Weighted clusters for the transverse-field Ising ferromagnet on the J₁–J₂ body-centred cubic lattice, J = (−1, −1), h = 10

Spins 1/2 with Pauli matrices X, Y, Z sit on the infinite J₁–J₂ body-centred cubic lattice. Its 3D cell has one site (A), and A(1,0,0) is A shifted by (1,0,0) cells. Each cell's seven bonds form two symmetry classes:
class 1, J₁ = −1: A–A(1,0,0), A–A(0,1,0), A–A(0,0,1), A–A(1,1,1) (first neighbours, making a connected net)
class 2, J₂ = −1: A–A(1,1,0), A–A(1,0,1), A–A(0,1,1) (second neighbours, making separate nets)
H = Σ J ZᵢZⱼ − h Σ Xᵢ counts each bond once, with h = 10. Bound the ground-state energy per site, e.

Bounds are rounded outwards (lower ones down, upper ones up). Gaps and percentages come from the printed numbers.

Let z₁, z₂ be the means of ⟨ZZ⟩ over each class and x that of ⟨X⟩ over the sites. Then e = −4z₁ − 3z₂ − 10x. A site's X term anticommutes with its half of its bonds, of norm 7. Their squares add, so e ≥ −√(10² + 7²) ≥ −12.2066.

Any state bounds e from above. These repeat a unit along the given cell vectors, perhaps with commuting or disjoint gates on top, so that interval arithmetic can evaluate them on the infinite lattice.
optimized unit | repeated by | e ≤
one unentangled spin | (1,0,0) (0,1,0) (0,0,1) | −10.5714
one spin with 7 commuting gates exp(−iθSᶻSᶻ), one a bond, in local axes | (1,0,0) (0,1,0) (0,0,1) | −10.6111
one 16-site cluster | (2,2,2) (2,−1,0) (1,2,−1) | −10.5886
one 16-site cluster joined by four 4-site gates | (2,2,2) (2,−1,0) (1,2,−1) | −10.5983

For Anderson's cluster bound, spread one cell's total couplings, −4 for z₁, −3 for z₂ and −10 for x, over the matching terms in a cluster, to make an operator W. Averaged over its symmetry copies, ⟨W⟩ = e in the ground state, so e ≥ λ for its lowest eigenvalue λ. The weights can be tuned, and other terms added with weights that cancel over equivalent places, since neither changes that average. These are six of 50 clusters tried with tuned weights, each the best trade-off of bound and simplicity in its size range, except IV, picked as a weaker contrast:
I, A with four of its 14 neighbours: A, A(−1,0,0), A(0,1,0), A(0,0,1), A(−1,−1,−1)
II, A with six of its 14 neighbours: A, A(0,−1,0), A(0,0,−1), A(1,1,1), A(1,1,0), A(1,0,1), A(0,−1,−1)
III, a class-2 square with five of its 34 neighbours: A, A(1,1,0), A(1,0,−1), A(0,−1,−1), A(0,0,−1), A(0,1,0), A(1,1,−1), A(−1,−1,−1), A(0,−1,−2)
IV, A with eight of its 14 neighbours: A, A(1,0,0), A(−1,0,0), A(0,1,0), A(0,−1,0), A(0,0,1), A(0,0,−1), A(1,1,1), A(−1,−1,−1)
V, a class-2 square with six of its 34 neighbours and one further site: A, A(1,1,0), A(1,0,−1), A(0,−1,−1), A(0,0,−1), A(1,0,0), A(−1,0,−2), A(−1,0,−1), A(0,1,−1), A(0,0,−2), A(−1,−1,−2)
VI, a class-2 square with ten of its 34 neighbours: A, A(1,1,0), A(1,0,−1), A(0,−1,−1), A(1,0,0), A(0,0,−1), A(0,1,0), A(0,−1,0), A(2,1,0), A(1,1,1), A(1,1,−1), A(1,−1,−1), A(−1,−1,−1), A(0,−1,−2)

The table has certified lower bounds on e, with the number of free weights in brackets. The gap is from a row's best bound to the best trial state's energy, relative to that energy's magnitude, 10.6111.
cluster | sites | bonds by class | equal weights | tuned weights | added pair terms | added three-site terms | gap | seconds
I | 5 | 4+3 | −11.3075 | −11.1346 (3) | −11.1345 (5) | −11.1345 (7) | 4.9% | <0.1
II | 7 | 9+3 | −11.2376 | −10.9407 (3) | −10.9372 (8) | −10.9370 (30) | 3.1% | 0.3
III | 9 | 12+8 | −11.0297 | −10.8307 (4) | −10.8288 (11) | −10.8286 (47) | 2.0% | 1
IV | 9 | 8+12 | −11.1073 | −10.8694 (1) | none free | none free | 2.4% | 0.5
V | 11 | 16+14 | −10.9045 | −10.7788 (5) | −10.7732 (14) | −10.7728 (64) | 1.5% | 5
VI | 14 | 24+17 | −10.9329 | −10.7298 (6) | −10.7149 (20) | not run | 0.98% | 23
On VI, tuned weights close 63% of the gap from −10.9329 and added pair terms 4.6%.

Number the sites of V from 1 to 11. Each row's terms share its weight evenly.
for | terms | equal weight | mean in a ground state of that W | tuned weight
z₁ | 1–5, 2–5, 3–5, 4–5, 5–8, 5–9, 5–10, 5–11 | −2 | 0.455 | −4
z₁ | 1–6, 2–6, 3–6, 4–6, 7–8, 7–9, 7–10, 7–11 | −2 | 0.383 | 0
z₂ | 1–2, 1–4, 2–3, 3–4, 8–9, 8–11, 9–10, 10–11 | −12/7 | 0.365 | −1
z₂ | 1–8, 2–9, 3–10, 4–11 | −6/7 | 0.351 | −0.5
z₂ | 5–6, 5–7 | −3/7 | 0.458 | −1.5
x | 1, 2, 3, 4, 8, 9, 10, 11 | −80/11 | 0.828 | −4.6
x | 5 | −10/11 | 0.654 | −4.5
x | 6, 7 | −20/11 | 0.818 | −0.9
Equal weights let x be 0.654 on site 5 but 0.828 on the equivalent site 1. Tuning gives these two terms the weights −4.5 and −0.58, and both means become 0.804 in a mixture of the tuned W's lowest states. With these rounded weights, interval Cholesky factorization proves W ≥ −10.7789, so e ≥ −10.7789. The table's −10.7788 comes from a separate certificate, with the weights tuned to seven decimals.

The best lower bound is the table's entry for VI with added pair terms, whose certificate isn't printed. So −10.7149 ≤ e ≤ −10.6111, which is 0.0397 to 0.1435 below the unentangled state's −10.5714. Quantum Monte Carlo on 1000 sites at temperature 1/10 gives an uncertified −10.6076 ± 0.0038, which is 0.0035 above the upper bound, but within its error of it.
uncertified mean | optimum of cluster VI | best trial state | difference × coefficient in e
z₁ | 0.3996 | 0.4713 | −0.2868
z₂ | 0.3998 | 0.4705 | −0.2121
x | 0.7917 | 0.7315 | 0.6020
The last column adds up to 0.1031, which differs from cluster VI's gap of 0.1038 owing to rounding.

Retuning cluster V, without added terms, at other values of h gives these bounds, beside its uncertified means:
h | e ≥ | z₁ | z₂ | x
4 | −7.5738 | 0.92 | 0.92 | 0.29
6 | −8.2998 | 0.81 | 0.81 | 0.44
8 | −9.3504 | 0.63 | 0.64 | 0.62
12 | −12.5069 | 0.21 | 0.25 | 0.91
14 | −14.3733 | 0.14 | 0.17 | 0.95
18 | −18.2470 | 0.07 | 0.11 | 0.98
Used as a trial state at another h, the original ground state has energy e + (−x)(h − 10), which can't be below that row's bound. Since e ≤ −10.6111, h = 14 gives x ≤ (−14.3733 + 10.6111)/(−4) ≤ 0.941 and h = 8 gives x ≥ (−9.3504 + 10.6111)/2 ≥ 0.630.